Weighted clusters for a Kitaev-type model in a field on a bond-depleted checkerboard lattice, K = (−1, −1), h = 0.2

Spins 1/2 with Pauli matrices σ = (X, Y, Z) sit on an infinite checkerboard lattice with 1/2 of its bonds removed. Its 2D cell has six sites (A1 to A6), and A5(−1,0) is A5 shifted by (−1,0) cells. Each cell's nine bonds form two symmetry classes:
class 1, K₁ = −1: x-bond A1–A6; y-bond A2–A3; z-bond A4–A5 (making dimers)
class 2, K₂ = −1: x-bonds A2–A4, A3–A5(−1,0); y-bonds A1–A4(−1,−1), A5–A6(0,1); z-bonds A1–A2, A3–A6(1,0) (making chains)
H = Σ K σᵞᵢσᵞⱼ − h Σ (Xᵢ + Yᵢ + Zᵢ) counts each bond once, with h = 0.2. Here γ is the bond's own axis. Bound the ground-state energy per site, e.

Bounds are rounded outwards (lower ones down, upper ones up), and the levels in the term-by-term sum down. Unless stated otherwise, gaps and percentages come from the printed numbers.

Let k₁, k₂ be the means of ⟨σᵞσᵞ⟩ over each class and m that of ⟨X + Y + Z⟩ over the sites. Then e = −0.5 k₁ − k₂ − 0.2 m. A symmetry that permutes the bonds' axes permutes X, Y and Z with them, by a rotation that includes time reversal if the permutation is odd. One bond is diagonal in Bell states, with levels 1, 1, −1, −1. X + Y + Z is ±√3. Term by term, e ≥ −(3/2) × 1 − 0.3465 = −1.8465.

Any state bounds e from above. These repeat a unit along the given cell vectors, perhaps with commuting or disjoint gates on top, so that interval arithmetic can evaluate them on the infinite lattice.
optimized unit | repeated by | e ≤
six unentangled spins | (1,0) (0,1) | −0.8464
six spins with 9 commuting gates exp(−iθSᶻSᶻ), one a bond, in local axes | (1,0) (0,1) | −0.9893
one 12-site cluster | (2,0) (1,−1) | −0.9764
one 12-site cluster joined by two 4-site and one 3-site gate | (2,0) (1,−1) | −1.0052

For Anderson's cluster bound, spread one cell's total couplings, −3 for k₁, −6 for k₂ and −1.2 for m, over the matching terms in a cluster, to make an operator W. Averaged over its symmetry copies, ⟨W⟩ = 6e in the ground state, so e ≥ λ/6 for its lowest eigenvalue λ. The weights can be tuned, and other terms added with weights that cancel over equivalent places, since neither changes that average. These are five of 38 clusters tried with tuned weights, each the best trade-off of bound and simplicity in its size range, except IV, picked as a weaker contrast:
I, A1 with its three neighbours and one further site: A1, A6, A2, A4(−1,−1), A3(−1,0)
II, A1 with its three neighbours and three further sites: A1, A6, A2, A4(−1,−1), A3(−1,0), A3, A4
III, A1 with its three neighbours and four further sites: A1, A6, A2, A4(−1,−1), A3(−1,0), A5(−1,−1), A5(0,−1), A2(−1,−1)
IV, a class-1 bond with its four neighbours and two further sites: A1, A6, A2, A3(−1,0), A5(0,−1), A4(−1,−1), A3, A2(−1,0)
V, a class-1 bond with its four neighbours and four further sites: A1, A6, A2, A3(−1,0), A5(0,−1), A4(−1,−1), A4(0,−1), A5(−1,−1), A4, A5(−2,0)

The table has certified lower bounds on e, with the number of free weights in brackets. The gap is from a row's best bound to the best trial state's energy, relative to that energy's magnitude, 1.0052.
cluster | sites | bonds by class | equal weights | tuned weights | added one- and two-site terms | added three-site terms | gap | seconds
I | 5 | 1+3 | −1.1970 | −1.1553 (6) | −1.0413 (49) | −1.0401 (103) | 3.5% | 0.9
II | 7 | 2+4 | −1.2004 | −1.1233 (10) | −1.0345 (102) | not run | 2.9% | 5
III | 8 | 2+5 | −1.1564 | −1.1033 (12) | −1.0271 (145) | not run | 2.2% | 13
IV | 8 | 3+4 | −1.2157 | −1.1219 (5) | −1.0343 (45) | not run | 2.9% | 2
V | 10 | 3+6 | −1.2190 | −1.1086 (7) | not run | not run | 10% | 2
On III, tuned weights close 35% of the gap from −1.1564 and added one- and two-site terms 50%. The 8 sites of III beat the 10 of V by 0.0815.

Number the sites of III from 1 to 8. Each row's terms share its weight evenly.
for | terms | equal weight | mean in a ground state of that W | tuned weight
k₁ | 1–2 | −1.5 | 0.423 | −2.25
k₁ | 4–6 | −1.5 | 0.725 | −0.75
k₂ | 1–3 | −1.2 | 0.806 | −1.41
k₂ | 1–4 | −1.2 | 0.317 | −2.34
k₂ | 2–5 | −1.2 | 0.625 | −0.74
k₂ | 2–7 | −1.2 | 0.625 | −0.74
k₂ | 4–8 | −1.2 | 0.586 | −0.77
m | 1 | −0.15 | 1.231 | −0.81
m | 2 | −0.15 | 1.366 | −0.04
m | 3 | −0.15 | 1.304 | −0.19
m | 4 | −0.15 | 1.364 | −0.04
m | 5 | −0.15 | 1.474 | −0.03
m | 6 | −0.15 | 1.390 | −0.03
m | 7 | −0.15 | 1.474 | −0.03
m | 8 | −0.15 | 1.510 | −0.03
Equal weights let k₂ be 0.317 on 1–4 but 0.806 on the equivalent 1–3. Tuning gives these two terms the weights −2.3 and −1.4, and both means become 0.545 in a mixture of the tuned W's lowest states. With these rounded weights, interval Cholesky factorization proves W ≥ −6.6194, so e ≥ −1.1033.

That optimum still tells apart operators that the lattice makes equivalent. Added terms equalize the sets (a), (b) and (c) in turn, each the best of up to four tried, using 16 of the 133 further free weights.
set | added terms | mean just before its turn | weight
(a) | Y₁ | 0.466 | 0.405
(a) | Y₂ | 0.475 | 0.012
(a) | Z₃ | 0.908 | 0.345
(a) | X₄ | 0.474 | −0.379
(a) | Z₅ | 0.847 | 0.21
(a) | X₆ | 0.305 | 0
(a) | X₇ | 0.309 | −0.193
(a) | Z₈ | 0.309 | −0.4
(b) | X₁ | 0.491 | 0.233
(b) | X₂ | 0.560 | 0.337
(b) | Y₃ | 0.453 | 0.001
(b) | Z₄ | 0.332 | −0.358
(b) | Y₅ | 0.450 | 0
(b) | Z₆ | 0.628 | 0.38
(b) | Z₇ | 0.066 | −0.193
(b) | Y₈ | 0.066 | −0.4
(c) | X₁Y₇ | 0.165 | 0.023
(c) | X₂Y₄ | 0.160 | 0.027
(c) | Z₆X₈ | −0.105 | −0.05
The 15 earlier weights are now −1.851, −1.149, −1.039, −2.345, −0.72, −0.716, −1.18, −0.75, −0.515, −0.024, −0.495, −0.003, 0, 0.188, 0.399. With this rounding, W ≥ −6.2110, so e ≥ −1.0352, a gain of 0.0681. With unrounded weights, the three steps bring 49%, 49% and 2% of the gain. The table's −1.0271 comes from a separate certificate, with all 145 free weights tuned to seven decimals.

The best lower bound is the table's entry for III with added one- and two-site terms, whose certificate isn't printed. So −1.0271 ≤ e ≤ −1.0052, which is 0.1588 to 0.1807 below the unentangled state's −0.8464. Diagonalizing 12 sites with periods (2,0) (1,−1) gives an uncertified −1.0061.
uncertified mean | optimum of cluster III | best trial state | difference × coefficient in e
k₁ | 0.4965 | 0.4749 | 0.0108
k₂ | 0.5099 | 0.4727 | 0.0372
m | 1.3441 | 1.4751 | −0.0262
The last column adds up to 0.0218, which differs from cluster III's gap of 0.0219 owing to rounding.

Retuning cluster III, without added terms, at other values of h gives these bounds, beside its uncertified means:
h | e ≥ | k₁ | k₂ | m
0 | −0.8492 | 0.54 | 0.58 | 0.07
0.4 | −1.4067 | 0.52 | 0.52 | 1.56
0.6 | −1.7235 | 0.51 | 0.51 | 1.61
1 | −2.3769 | 0.49 | 0.48 | 1.65
Used as a trial state at another h, the original ground state has energy e + (−m)(h − 0.2), which can't be below that row's bound. Since e ≤ −1.0052, h = 1 gives m ≤ (−2.3769 + 1.0052)/(−0.8) ≤ 1.715 and h = 0 gives m ≥ (−0.8492 + 1.0052)/0.2 ≥ 0.780.